Exactly solvable pieces for the spin-1 Heisenberg model on a four-coordinated trigonal net, J = (1, 2/3)

Spins 1 sit on an infinite four-coordinated trigonal net. Its 3D cell has six sites (A1 to A6), and A4(1,0,0) is A4 shifted by (1,0,0) cells. Each cell's twelve bonds form two symmetry classes:
class 1, J₁ = 1: A1–A5, A1–A6, A2–A3, A2–A4(1,0,0), A3–A4, A5–A6(−1,0,0) (making chains)
class 2, J₂ = 2/3: A1–A2, A1–A2(0,0,1), A3–A6(0,−1,0), A3–A6(−1,0,−1), A4–A5, A4–A5(0,−1,0) (making chains)
H = Σ J Sᵢ·Sⱼ counts each bond once, with ħ = 1. Bound the ground-state energy per site, e.

Decimal bounds are rounded outwards (lower ones down, upper ones up). Gaps and percentages come from the printed numbers.

Let cₖ be the mean of ⟨S·S⟩ over class k. The classes have 1 and 1 bonds per site, so e = c₁ + (2/3)c₂. An operator inequality on a small piece, averaged over its symmetry copies, constrains c₁ and c₂ in any state. Minimizing e under such constraints gives a lower bound. A piece's sites are numbered as listed, and a sum of spins shares its letter with its quantum number.

Single bonds allow −2 ≤ c₁, c₂ ≤ 1, so e ≥ −10/3, with the optimum c = (−2, −2).

Stars.
(a) On the three-arm star {A1, A2, A5, A6}, K = S₂+S₃+S₄ and T = S₁+K give S₁·K = (1/2)T(T+1) − (1/2)K(K+1) − 1, with minimum −4 at (K, T) = (3, 2) (next −3 at (2, 1), then −2 at (1, 0)). Its bonds 1–3, 1–4 (class 1) and 1–2 (class 2) give 2c₁ + c₂ ≥ −4, which the last optimum's −6 violates.
(b) On the four-arm star {A1, A2, A5, A6, A2(0,0,1)}, K = S₂+S₃+S₄+S₅ and T = S₁+K give S₁·K = (1/2)T(T+1) − (1/2)K(K+1) − 1, with minimum −5 at (K, T) = (4, 3) (next −4 at (3, 2), then −3 at (2, 1)). Its bonds 1–3, 1–4 (class 1) and 1–2, 1–5 (class 2) give 2c₁ + 2c₂ ≥ −5, which the last optimum's −8 violates.
By (a) and (b), e = (1/3)(2c₁ + c₂) + (1/6)(2c₁ + 2c₂) ≥ −4/3 − 5/6 = −13/6, now at c = (−3/2, −1).

Trial states give upper bounds.
Point the spins in a plane, with A1 at 0°, A2 at 120°, A3 at 240°, A4 at 75°, A5 at 195°, A6 at 240°, and turn them by 210°, 240° and 15° per cell along the three axes. Then c₁ = (1/3)cos 120° + (2/3)cos 165° and c₂ = (2/3)cos 120° + (1/3)cos 135°, so e ≤ −1.1899.
Put A2, A5 and A6 down and A1, A3 and A4 up in every cell. Then 4 of 6 and 6 of 6 bonds are antiparallel, so c = (−1/3, −1) and e ≤ −1.
On each antiparallel bond, with i up and j down, now apply exp(−2iθ SˣᵢSʸⱼ), and write s = sin θ, u = cos θ. These gates commute, and a partner of spin S shortens a site's mean spin by u^(2S). Summing 2S over a site's partners gives m = 8 (A1, A2) and 6 (A3, A4, A5, A6). With g = uᵐ⁻¹, a gated bond's ⟨S·S⟩ is multiplied by gᵢgⱼ + s(gᵢ + gⱼ), and any other's by u^(2S) for each partner that its ends don't share:
  c₁ = −(1/3)u¹² − (2/3)su⁵ − (2/3)su⁷
  c₂ = −(2/3)u¹⁰ − (1/3)u¹⁴ − (4/3)su⁵ − (2/3)su⁷
At s = 0.19, c ≈ (−0.49426, −1.15486) and e ≤ −1.2641.
Or isolate the two-arm stars {A1, A5, A6} and {A3, A2, A4}, repeated in every cell. Rotation-averaged ground states make all other bonds vanish. On {A1, A5, A6}, K = S₂+S₃ and T = S₁+K give S₁·K = (1/2)T(T+1) − (1/2)K(K+1) − 1, with minimum −3 at (K, T) = (2, 1). So e ≤ (−2 × 3)/6 = −1.

Each row keeps the pieces above it, except in the last column. Gaps run from the exact fractions above to the −1.2641 of the gated state, relative to its magnitude.
pieces added | inequalities kept for these pieces (the strongest for each left side) | e ≥ | gap | e ≥ from these and single bonds
single bonds | 4 | −3.3334 | 164% | −3.3334
stars | 5 | −2.1667 | 71% | −2.1667
Of the inequalities kept in all rows together, three aren't printed above, as no bound in the table needs them.

So −2.1667 ≤ e ≤ −1.2641. The gated state leaves slack 1.8566 in (a) and 1.7018 in (b). Multiplied by 1/3 and 1/6, that is 69% and 31% of the gap of 0.9026. With e ≤ −1.2641, the inequalities above force c₁ ≤ 0.070.

Varying J₂ alone also uses:
  2c₁ ≥ −3, from equal weights on the two-arm star {A1, A5, A6}
  c₁ + 2c₂ ≥ −4, from equal weights on the three-arm star {A1, A2, A5, A2(0,0,1)}
The bound is then a broken line:
J₂ | optimal c | e ≥
0 to 1 | (−3/2, −1) | −3/2 − J₂
1 to 2 | (−1, −3/2) | −1 − (3/2)J₂